Bounds on the lowest ²A₁ and ⁴E levels of HeH₄³⁺ (square pyramid, R = 2 bohr)

Three electrons move in the continuum around fixed nuclei: He is the apex of a square pyramid with every edge R, and H(1), H(2), H(3) and H(4) go round its base, where R = 2. In atomic units Ĥ = h₁ + h₂ + h₃ + 1/r₁₂ + 1/r₁₃ + 1/r₂₃, with h = −∇²/2 − 2/r_He − 1/r_H(1) − 1/r_H(2) − 1/r_H(3) − 1/r_H(4). Energies omit the nuclear repulsion, 4·1/2 + 4·2/2 + 2·1/2.828 ≈ 6.707. The point group is C4v, with He at (0, 0, 0.94) and H(1) at (1.41, 0, −0.47) and the others placed by symmetry. In each of the sectors ²A₁ (totally symmetric) and ⁴E (transforming like x), the levels are E₀ ≤ E₁ ≤ …, with each multiplet counted once. Enclose E₀.

Bounds are rounded outwards (lower ones and ρ down, upper ones up). Percentage gaps come from the printed numbers.

The simplest bound unites the centres. With the hydrogen-like g_A = −∇²/2 − 6/r_A, h = (1/3)g_He + (1/6)g_H(1) + (1/6)g_H(2) + (1/6)g_H(3) + (1/6)g_H(4), so dropping the repulsion and filling each g's shells gives at least −40.5 for doublets (1s² 2s) and −27 for quartets (1s 2s 2p). The states of h below −0.81 are counted by the eigenvalues above 1 of its Birman–Schwinger kernel. Expanding that in 1925 Sturmians, with a bound on the rest, shows that eigenvalue number 30 is at most 0.968, so there are only 29: 9×a₁ + 7×e + 3×b₁ + 3×b₂. Gaussian orbitals |i⟩ approximate those, and 3×a₁ + b₁ + e + b₂ more allow for correlation. Bounds on their residuals prove h ≥ Σ eᵢ|i⟩⟨i| − 0.81(1 − P), where P projects on all 36. These are the main ones used below, with their radius about the centre of charge, their mean inverse distance from each kind of centre (which shows where they sit) and their e:

orbital | √⟨r²⟩ | ⟨1/r_He⟩ | ⟨1/r_H(1)⟩ | e
1a₁ | 1.17 | 1.86 | 0.55 | −4.078
2a₁ | 1.54 | 0.87 | 0.67 | −2.964
1e | 1.72 | 0.59 | 0.67 | −2.672
1b₁ | 2.06 | 0.47 | 0.67 | −2.022
3a₁ | 2.4 | 0.62 | 0.44 | −1.923
2e | 2.2 | 0.60 | 0.47 | −1.749
4a₁ | 2.3 | 0.53 | 0.47 | −1.739
1b₂ | 2.4 | 0.44 | 0.47 | −1.670

Without repulsion a configuration has its bare energy, the sum of its e. Bazley's projection restores part of the repulsion: by Cauchy–Schwarz, 1/r₁₂ is at least the operator that is (Q r₁₂ Q)⁻¹ on a set Q of orbital pairs and 0 elsewhere. One use of it is to split Ĥ into pairs, as half the sum of hᵢ + hⱼ + 2/rᵢⱼ. Each term is then above −6.018 (³A₁) as a triplet and −6.459 (¹A₁) as a singlet. That gives (3/4)(−6.018 − 6.459) ≥ −9.358 for doublets, which have on average 3/2 pairs of each kind, and (3/2)(−6.018) ≥ −9.027 for quartets, whose three pairs are all triplets. With the three projected repulsions kept together, a state with an electron outside P is only known to lie above the other two electrons' bound plus that electron's −0.81. That is a ceiling on the bounds, at −7.211 − 0.81 = −8.021 for doublets and −6.516 − 0.81 = −7.326 for quartets. With all pairs in Q, the sectors with the lowest bounds are:

sector | lowest configuration | bare | configurations | E₀ ≥
²A₁ | (1a₁)² 2a₁ | −4.078 − 4.078 − 2.964 = −11.120 | 2236 | −9.049
²E | (1a₁)² 1e | −4.078 − 4.078 − 2.672 = −10.828 | 3880 | −8.868
²B₁ | (1a₁)² 1b₁ | −4.078 − 4.078 − 2.022 = −10.178 | 1940 | −8.348
²B₂ | (1a₁)² 1b₂ | −4.078 − 4.078 − 1.670 = −9.826 | 1940 | −8.093
²A₂ | 1a₁ (1e)² | −4.078 − 2.672 − 2.672 = −9.422 | 1664 | ceiling
⁴E | 1a₁ 2a₁ 1e | −4.078 − 2.964 − 2.672 = −9.714 | 1800 | −8.248
⁴A₂ | 1a₁ (1e)² | −4.078 − 2.672 − 2.672 = −9.422 | 848 | −7.960
⁴B₁ | 1a₁ 2a₁ 1b₁ | −4.078 − 2.964 − 2.022 = −9.064 | 884 | −7.671
⁴A₁ | 1a₁ 2a₁ 3a₁ | −4.078 − 2.964 − 1.923 = −8.965 | 924 | −7.600
⁴B₂ | 1a₁ 2a₁ 1b₂ | −4.078 − 2.964 − 1.670 = −8.712 | 884 | −7.408

The next bare energies in ²A₁ are (1a₁)² 3a₁ at −10.079, 1a₁ (2a₁)² at −10.006 and (1a₁)² 4a₁ at −9.895. The next bare energies in ⁴E are 1a₁ 2a₁ 2e at −8.791, 1a₁ 1e 1b₁ at −8.772 and 1a₁ 1e 3a₁ at −8.673. With Q limited to pairs of the lowest orbitals (43 s in all), the ceiling and the first two levels' bounds are:

orbitals | ²A₁ ceiling | E₀ ≥ | E₁ ≥ | ⁴E ceiling | E₀ ≥ | E₁ ≥
2 | −8.098 | −9.424 | −9.212 | −7.561 | −9.226 | −8.774
4 | −8.092 | −9.206 | −9.179 | −7.363 | −8.327 | −8.303
5 | −8.092 | −9.206 | −9.178 | −7.363 | −8.324 | −8.303
8 | −8.073 | −9.154 | −9.003 | −7.356 | −8.306 | −8.001
11 | −8.066 | −9.126 | −8.409 | −7.342 | −8.285 | −7.910
17 | −8.062 | −9.118 | −8.376 | −7.339 | −8.275 | −7.620
29 | −8.055 | −9.104 | −8.364 | −7.336 | −8.266 | −7.459
32 | −8.044 | −9.083 | −8.342 | −7.331 | −8.259 | −7.453
36 | −8.021 | −9.049 | −8.323 | −7.326 | −8.248 | −7.446

For a normalized ψ of K symmetrized correlated Gaussians, λ = ⟨Ĥ⟩ is an upper bound and r = (Ĥ − λ)ψ is the residual. If λ < ρ ≤ E₁, then (Ĥ − E₀)(Ĥ − ρ) ≥ 0, which gives Temple's E₀ ≥ λ − ‖r‖²/(ρ − λ). Even with half its kinetic energy, h is certified to stay above −6.8. So with T the electrons' kinetic energy and any s > 0, Ĥ + c ≥ (T + s)/2 for c = 20.4 + s/2. Dividing the product by Ĥ + c discounts the residual's short wavelengths, and gives the weighted bound E₀ ≥ λ − μ(ρ + c)/(ρ − λ) for a certified μ ≥ 2⟨r|(T + s)⁻¹|r⟩. Both norms are rounded up far enough to cover the rounding of λ.

²A₁ has ρ = −8.323, s = 5 and c = 22.9:

K | λ | ‖r‖² | μ | Temple's bound | weighted bound | seconds
1 | −8.539 | 8.09 | 0.541 | −46.0 | −45.049 | 0.2
2 | −8.782 | 7.17 | 0.227 | −24.5 | −15.992 | 0.4
4 | −8.863 | 5.25 | 0.116 | −18.59 | −11.995 | 0.8
8 | −8.918 | 4.28 | 0.0660 | −16.12 | −10.535 | 1.7
16 | −8.950 | 3.00 | 0.0278 | −13.74 | −9.597 | 5.7
32 | −8.961 | 1.85 | 0.00904 | −11.87 | −9.168 | 19
64 | −8.9649 | 0.999 | 0.00278 | −10.53 | −9.0281 | 75

In the last row ρ − λ = 0.6419, so the weighted bound subtracts 0.00278·14.577/0.6419 ≤ 0.0632.

⁴E has ρ = −7.446, s = 5 and c = 22.9:

K | λ | ‖r‖² | μ | Temple's bound | weighted bound | seconds
2 | −8.014 | 6.06 | 0.229 | −18.7 | −14.245 | 0.2
4 | −8.131 | 4.51 | 0.103 | −14.72 | −10.455 | 0.4
8 | −8.184 | 3.51 | 0.0539 | −12.95 | −9.313 | 0.9
16 | −8.206 | 2.27 | 0.0215 | −11.20 | −8.644 | 3.1
32 | −8.217 | 1.37 | 0.00767 | −10.00 | −8.371 | 9.7
64 | −8.2204 | 0.815 | 0.00227 | −9.28 | −8.2658 | 42
128 | −8.2214 | 0.460 | 0.000665 | −8.815 | −8.2347 | 160

In the last row ρ − λ = 0.7754, so the weighted bound subtracts 0.000665·15.454/0.7754 ≤ 0.0133.

Here are the lower bounds together. In brackets is each one's gap to the best upper bound, relative to the ionization energy (the ion's ground energy, from a separate trial function, less this level's upper bound: −7.160 + 8.964 = 1.804 for ²A₁) and the mean electron repulsion (1.407 for ⁴E).

method | ²A₁ | ⁴E
united centres | −40.5 (1748%) | −27 (1335%)
bare | −11.120 (119%) | −9.714 (106%)
pairs | −9.358 (22%) | −9.027 (57%)
Bazley, 36 orbitals | −9.049 (4.7%) | −8.248 (1.9%)
Temple | −10.53 (87%) | −8.815 (42%)
weighted | −9.0281 (3.5%) | −8.2347 (0.95%)
E₀ ∈ | [−9.0281, −8.9649] | [−8.2347, −8.2214]

⁴E − ²A₁ is in [0.7302, 0.8067], and the first row whose bound on ⁴E proves that order is "Bazley, 36 orbitals". Adding at least 6.707 for the centres puts ²A₁ above −2.322, at least 1.025 above separated ground-state He + H + H⁺ + H⁺ + H⁺ (at most −(2 − 5/16)² − 1/2 ≤ −3.347, by a screened 1s² trial function). Adding at least 6.707 for the centres puts ⁴E above −1.528, at least 1.472 above separated ground-state He⁺ + H + H + H⁺ + H⁺ (−2 − 1/2 − 1/2 = −3). The lowest doublet is ²A₁, as the same methods give ²E ≥ −8.868, ²B₁ ≥ −8.348, ²B₂ ≥ −8.093 and at least −8.021 in every other sector. The lowest quartet is ⁴E, as the same methods give ⁴A₂ ≥ −7.960, ⁴B₁ ≥ −7.671, ⁴A₁ ≥ −7.600 and at least −7.408 in every other sector. The last trial functions have these means, which are not bounds (Σ runs over the electrons or their pairs, and equivalent centres are averaged):

state | kinetic energy | r₁₂ | Σ1/rᵢⱼ | Σ1/r_He | Σ1/r_H(1)
²A₁ | 3.808 | 2.03 | 1.904 | 3.818 | 1.761
⁴E | 4.015 | 2.41 | 1.407 | 3.140 | 1.841